The magnetization curve of the spin-½ Heisenberg chain of corner-sharing hexagons

Each cell n ∈ ℤ has spins aₙ, bₙ, cₙ, dₙ and fₙ of length ½ (ħ = 1), and

H = H₀ − h Sᶻ_total, with H₀ = Σₙ [aₙ·bₙ + aₙ·cₙ + dₙ·aₙ₊₁ + fₙ·aₙ₊₁ + 0.5 (bₙ·dₙ + cₙ·fₙ)].

Bound M, the ground state's Sᶻ per cell, for h ≥ 0.

Bounds on energies, M and h are rounded outwards (lower ones down, upper ones up). Widths come from the printed bounds.

Let e(h) be the ground-state energy per cell. At h = 2.25, the translates of

K = a₂·b₂ + a₂·c₂ + d₁·a₂ + f₁·a₂ + 0.5 b₁·d₁ + 0.5 c₁·f₁ − 2.25 aᶻ₂ − 0.25 bᶻ₁ − 2 bᶻ₂ − 0.25 cᶻ₁ − 2 cᶻ₂ − 2.25 dᶻ₁ − 2.25 fᶻ₁

add up to H. The lowest sectors of K begin at −4.682 for total Sᶻ = ½ (35 states), −4.7134 for 3/2 (21), −4.704 for 5/2 (7) and −4.375 for 7/2 (1). So e(2.25) ≥ −4.714.

Below, L ≤ e comes in the same way from clusters of up to eleven spins, with optimized weights. These are separate certificates, which are not printed, and L(2.25) = −4.6832 improves on the bound from K. A matrix-product state with ⟨H₀⟩ ≤ ε and magnetization m (both rounded safely) gives e ≤ U = ε − hm, rounded up. Reversing all spins shows that M ≥ 0 for h > 0. A ground state at h is a trial state at h′, so (h′ − h)M ≤ U(h) − L(h′), and the best h′ on each side gives the last column. A cluster certificate proves M = 2.5 for h > 2.619.

h | ε | m | U | L | proved M
0 | −1.8808 | 0 | −1.8808 | −1.94 | within ±0.35
0.25 | −1.8361 | 0.2945 | −1.9097 | −1.966 | 0 to 0.72
0.5 | −1.5168 | 1.1078 | −2.0707 | −2.089 | 0.41 to 1.46
0.75 | −1.3071 | 1.5 | −2.4321 | −2.4352 | 1.37 to 1.51
1 | −1.3071 | 1.5 | −2.8071 | −2.8093 | 1.487 to 1.501
1.25 | −1.3071 | 1.5 | −3.1821 | −3.1838 | 1.4938 to 1.5011
1.5 | −1.3071 | 1.5 | −3.5571 | −3.5585 | 1.4958 to 1.5015
1.75 | −1.3071 | 1.5 | −3.9321 | −3.9332 | 1.4970 to 1.5022
2 | −1.30712 | 1.5 | −4.30712 | −4.30807 | 1.4978 to 1.5044
2.25 | −1.3071 | 1.5 | −4.6821 | −4.6832 | 1.498 to 1.511
2.5 | −0.9448 | 1.6451 | −5.0575 | −5.0597 | 1.49 to 2.27
2.75 | 1.25 | 2.5 | −5.625 | −5.625 | 2.5

The trial energy −1.30712 − 1.5h exceeds L(0.75) by at most 0.00308 and L(2.25) by at most 0.00108, so 1.5 − 0.00308/(h − 0.75) ≤ M ≤ 1.5 + 0.00108/(2.25 − h) in between. For 1.125 ≤ h ≤ 1.875, this keeps M within 1.491 to 1.503, where 3/2 is 3/5 of saturation. The trial state at h = 2 has, averaged over n, ⟨aᶻₙ⟩ = −0.263, ⟨bᶻₙ⟩ = 0.441, ⟨cᶻₙ⟩ = 0.441, ⟨dᶻₙ⟩ = 0.441, ⟨fᶻₙ⟩ = 0.441, ⟨aₙ·bₙ⟩ = −0.372, ⟨aₙ·cₙ⟩ = −0.372, ⟨dₙ·aₙ₊₁⟩ = −0.372, ⟨fₙ·aₙ₊₁⟩ = −0.372, ⟨bₙ·dₙ⟩ = 0.181 and ⟨cₙ·fₙ⟩ = 0.181.

At h = 1.5, the rows 0.75 and 2.25 give (−2.4352 + 3.5571)/0.75 ≤ M ≤ (−3.5571 + 4.6832)/0.75. That interval depends on the cluster (a run of sites in the order a₁, b₁, c₁, d₁, f₁, a₂, …) as follows. The row b₁…c₂ beats the −4.714 of K on the same cluster, because K has simple weights in place of the optimal ones.

best of up to three clusters of each length, by the sum of both L | L(0.75) | L(2.25) | M(1.5) | width, as a part of saturation | time
a₁…a₂ | −2.801 | −4.726 | 1.00 to 1.56 | 22% | 0.05 s
b₁…c₂ | −2.445 | −4.704 | 1.482 to 1.530 | 1.9% | 0.1 s
a₁…c₂ | −2.445 | −4.6837 | 1.482 to 1.503 | 0.84% | 0.1 s
a₁…d₂ | −2.4413 | −4.6837 | 1.487 to 1.503 | 0.64% | 0.3 s
a₁…f₂ | −2.4384 | −4.6836 | 1.491 to 1.502 | 0.44% | 0.4 s
first table (up to 11 spins) | −2.4352 | −4.6832 | 1.4958 to 1.5015 | 0.23% | 0.9 s

The rounded table can't prove an exactly flat plateau, but it limits how wide one can be. A state of magnetization M has ⟨H₀⟩ ≥ L + hM for every row of the first table. To be a ground state it must lie at or below every trial energy, which is possible only between the fields listed here for chosen values of M.

M | ⟨H₀⟩ ≥ | lowest h | highest h
1/2 | −1.839 | (−1.839 + 1.8808)/0.5 ≥ 0.08 | (−1.5168 + 1.839)/(1.1078 − 0.5) ≤ 0.54
3/2 | −1.30807 | (−1.30807 + 1.5168)/(1.5 − 1.1078) ≥ 0.53 | (−0.9448 + 1.30807)/(1.6451 − 1.5) ≤ 2.51